The quantum defect of the 1s np series around a charge 3 with an inner particle of mass 1 and charge −2

In atomic units and in the continuum, with a fixed centre, H = p₁²/2 + p₂²/2 − 6/r₁ − 3/r₂ + 2/r₁₂. Write its levels with L = 1 and odd parity as −18 + εₙ, for n = 2, 3, …, and bound εₙ.

Final and intermediate bounds are rounded outwards (lower ones down, upper ones up), with their coefficients rounded in the safe direction. Gaps come from the printed bounds.

1. Projection. Let P put particle 1 in e^(−6r), at −18. States orthogonal to P lie above −9/2 − 9/2 = −9 even without repulsion. As ⟨r₁²⟩ = 1/12 ≤ 0.289², Pr₁₂P ≤ √(r² + 0.289²)P, with r = r₂. By Cauchy–Schwarz 1/r₁₂ ≥ P(Pr₁₂P)⁻¹P, so the εₙ lie above the p levels of V = −3/r + 2/√(r² + 0.289²).

2. Tangents. With y = r/0.289, the repulsion is 0.578f(y)/r², where f = y²/√(1 + y²). Its slope y(y² + 2)/(1 + y²)^(3/2) rises until y = √2 and then stays above 1, so f lies above its tangents of slope at most 1, whose coefficients are rounded down here. Each gives a Coulomb potential with a 1/r² term, which is solved by lowering ℓ and n by some δ. The rows include the best of six tangents tried.
At y = 8/15, the line 0.836y − 0.196 gives V ≥ −1.328/r − 0.114/r², δ = 1.5 − √(1.5² − 0.228) ≤ 0.0781 and ε₂ ≥ −1.328²/(2·1.9219²) ≥ −0.2388.
At y = 3/4, the line 0.984y − 0.288 gives V ≥ −1.032/r − 0.167/r², δ = 1.5 − √(1.5² − 0.334) ≤ 0.116 and ε₂ ≥ −1.032²/(2·1.884²) ≥ −0.1501.
At y² = (√5 − 1)/2, the line y − 0.301 gives V ≥ −1/r − 0.174/r², δ = 1.5 − √(1.5² − 0.348) ≤ 0.121 and ε₂ ≥ −1²/(2·1.879²) ≥ −0.1417.

3. Trial states. The cloud of e^(−6r) has the potential 1/r − (6 + 1/r)e^(−12r) < 1/r. So outer orbitals of charge 1 give εₙ ≤ −1/(2n²), by min–max. In particular ε₂ ≤ −1/8 = −0.125.

Result: −0.1417 ≤ ε₂ ≤ −0.125. Relative to the fully screened binding energy, 1/8, the gaps are 91.0% (slope 0.836), 20.1% (slope 0.984) and 13.4% (slope 1). Higher up, with the best of these lines each time:
−0.0604 ≤ −1²/(2·2.879²) ≤ ε₃ ≤ −1/18 ≤ −0.0555
−0.0333 ≤ −1²/(2·3.879²) ≤ ε₄ ≤ −1/32 ≤ −0.0312
−0.01447 ≤ −1²/(2·5.879²) ≤ ε₆ ≤ −1/72 ≤ −0.01388
−0.001266 ≤ −1²/(2·19.879²) ≤ ε₂₀ ≤ −1/800 = −0.00125
Every member's quantum defect lies between 0 and 0.121.

Second case. With a fixed centre, H = p₁²/2 + p₂²/2 − 8/r₁ − 4/r₂ + 2/r₁₂. Write its levels with L = 1 and odd parity as −32 + εₙ, for n = 2, 3, …, and bound εₙ.

1. Projection. Let P put particle 1 in e^(−8r), at −32. States orthogonal to P lie above −8 − 8 = −16 even without repulsion. As ⟨r₁²⟩ = 3/64 ≤ 0.217², Pr₁₂P ≤ √(r² + 0.217²)P, with r = r₂. By Cauchy–Schwarz 1/r₁₂ ≥ P(Pr₁₂P)⁻¹P, so the εₙ lie above the p levels of V = −4/r + 2/√(r² + 0.217²).

2. Tangents. With y = r/0.217, the repulsion is 0.434f(y)/r², where f = y²/√(1 + y²).
At y = 8/15, the line 0.836y − 0.196 gives V ≥ −2.328/r − 0.0851/r², δ = 1.5 − √(1.5² − 0.1702) ≤ 0.0579 and ε₂ ≥ −2.328²/(2·1.9421²) ≥ −0.7185.
At y = 3/4, the line 0.984y − 0.288 gives V ≥ −2.032/r − 0.125/r², δ = 1.5 − √(1.5² − 0.25) ≤ 0.0858 and ε₂ ≥ −2.032²/(2·1.9142²) ≥ −0.5635.
At y² = (√5 − 1)/2, the line y − 0.301 gives V ≥ −2/r − 0.131/r², δ = 1.5 − √(1.5² − 0.262) ≤ 0.0901 and ε₂ ≥ −2²/(2·1.9099²) ≥ −0.5483.

3. Trial states. The cloud of e^(−8r) has the potential 1/r − (8 + 1/r)e^(−16r) < 1/r. So outer orbitals of charge 2 give εₙ ≤ −2/n², by min–max. For re^(−r) the exponential term takes off a further 2·(1/9)⁵·(8 + 9/2) ≥ 0.00042, so ε₂ ≤ −1/2 − 0.00042 ≤ −0.5004.

Result: −0.5483 ≤ ε₂ ≤ −0.5004. Relative to the fully screened binding energy, 1/2, the gaps are 43.6% (slope 0.836), 12.6% (slope 0.984) and 9.6% (slope 1). Higher up, with the best of these lines each time:
−0.237 ≤ −2²/(2·2.9099²) ≤ ε₃ ≤ −2/9 ≤ −0.222
−0.1309 ≤ −2²/(2·3.9099²) ≤ ε₄ ≤ −1/8 = −0.125
−0.0573 ≤ −2²/(2·5.9099²) ≤ ε₆ ≤ −1/18 ≤ −0.0555
−0.005046 ≤ −2²/(2·19.9099²) ≤ ε₂₀ ≤ −1/200 = −0.005
Every member's quantum defect lies between 0 and 0.0901.